Building a superpotential for a Coulomb centre inside an attractive shell, one function at a time

In the continuum in three dimensions, H = −½∇² + V(r) in atomic units, with V(r) = −1/r − 0.3e^(−(r − 6)²). Bound the lowest level E with ℓ = 0 and with ℓ = 1 by factorizing H. Errors are relative to the binding energy.

Bounds are rounded outwards (lower ones down, upper ones up). Errors come from the printed numbers, unless stated otherwise.

For ℓ = 0 and any φ(r), let A = d/dr − 1/r + φ. On reduced radial functions H = ½A†A + L, where L = V + ½(φ′ + 2φ/r − φ²), so E ≥ inf L (Barta), as A†A ≥ 0. If the solution of Au = 0 has a finite norm and energy, it gives the upper bound ⟨L⟩. Maximizing inf L is a convex problem. Of 27 candidate terms, each step adds the one that does best and can be rounded and proved in interval arithmetic, with near ties going to the shorter formula. A few of the others, picked by rank, are compared with it, using unrounded and uncertified optima. The tables give each step's bounds, L at a few radii, and the time to round and prove the lower bound. Errors are measured from the middle of the node count's interval.

1. Alone, 1/(5 + r) leaves an error of 17%. Using e^(−0.2r) instead would make it 1.2 times as large, and using a constant instead would make it 3.6 times as large. With φ = 6/(5 + r), L = −1/r − 0.3e^(−(r − 6)²) + 6/(r(5 + r)) − 21/(5 + r)² ≥ −0.585, tightest at r ≈ 0.92. Here u = r (5 + r)⁻⁶.
2. Adding r e^(−0.25r²) removes 49% of the error. That gain would be 95% as large with r e^(−0.5r), 56% with r/√(1 + r²) and under 1% with 1/r. With φ = 5/(5 + r) + 0.18r e^(−0.25r²), L = −1/r − 0.3e^(−(r − 6)²) + 5/(r(5 + r)) − 15/(5 + r)² + 0.27e^(−0.25r²) − 0.045r²e^(−0.25r²) − 0.9r e^(−0.25r²)/(5 + r) − 0.0162r²e^(−0.5r²) ≥ −0.544, tightest at r ≈ 1.4. Here u = r (5 + r)⁻⁵ exp(0.36e^(−0.25r²)).
3. Adding r e^(−0.04r²) removes 16% of the error. That gain would be 96% as large with r e^(−2r), 73% with a constant and 1.0% with 1/r. With φ = 5.01/(5 + r) + 0.14r e^(−0.25r²) + 0.03r e^(−0.04r²), φ′ = −5.01/(5 + r)² + 0.07(2 − r²)e^(−0.25r²) + 0.0012(25 − 2r²)e^(−0.04r²) and L ≥ −0.537, tightest at r ≈ 1.3 and 5.9.

A validated node count gives −0.50131 < E < −0.50130.
step | lower | error | upper | error | L(0.2) | L(0.67) | L(1.4) | L(2.4) | L(5) | time
1 | −0.585 | 17% | −0.4915 | 2.0% | −0.007 | −0.566 | −0.557 | −0.462 | −0.400 | 10 ms
2 | −0.544 | 8.5% | −0.482 | 3.9% | −0.516 | −0.521 | −0.544 | −0.481 | −0.363 | 20 ms
3 | −0.537 | 7.1% | −0.489 | 2.5% | −0.521 | −0.522 | −0.534 | −0.479 | −0.386 | 50 ms

Refitting without one term multiplies the final unrounded error by ∞ (1/(5 + r)), 2.0 (r e^(−0.25r²)) and 1.2 (r e^(−0.04r²)).

For ℓ = 1, L = V + ½(φ′ + 4φ/r − φ²).

1. Alone, 1/(20 + r) leaves an error of 87%. Using e^(−0.05r) instead would make it about the same, and using 1/√r instead would make it about the same. With φ = 10/(20 + r), L = −1/r − 0.3e^(−(r − 6)²) + 20/(r(20 + r)) − 55/(20 + r)² ≥ −0.42, tightest at r ≈ 6.0. Here u = r² (20 + r)⁻¹⁰.
2. Adding r e^(−0.04r²) removes 48% of the error. That gain would be 2.7% as large with r/(1 + r²). With φ = 28/(20 + r) − 0.48r e^(−0.04r²), L = −1/r − 0.3e^(−(r − 6)²) − 1.2e^(−0.04r²) + 0.0192r²e^(−0.04r²) + 56/(r(20 + r)) − 0.1152r²e^(−0.08r²) + 13.44r e^(−0.04r²)/(20 + r) − 406/(20 + r)² ≥ −0.327, tightest at r ≈ 2.3 and 6.0. Here u = r² (20 + r)⁻²⁸ exp(−6e^(−0.04r²)).

A validated node count gives −0.22499 < E < −0.22498.
step | lower | error | upper | error | L(2) | L(3.9) | L(5.7) | L(7.1) | L(10) | time
1 | −0.42 | 87% | −0.180 | 20% | −0.159 | −0.142 | −0.396 | −0.201 | −0.094 | 10 ms
2 | −0.327 | 45% | −0.2214 | 1.6% | −0.317 | −0.190 | −0.305 | −0.157 | −0.273 | 20 ms

At step 2 the dual optimum (uncertified), the lowest-energy distribution that these terms can't rule out, puts probabilities 0.21, 0.71 and 0.08 at r ≈ 2.28, 6.05 and 12.3. Its ⟨r⟩ ≈ 5.76 and ⟨V⟩ ≈ −0.428 compare with the true 5.61 and −0.328.

These factorizations alone put the excitation energy between 0.16 and 0.32.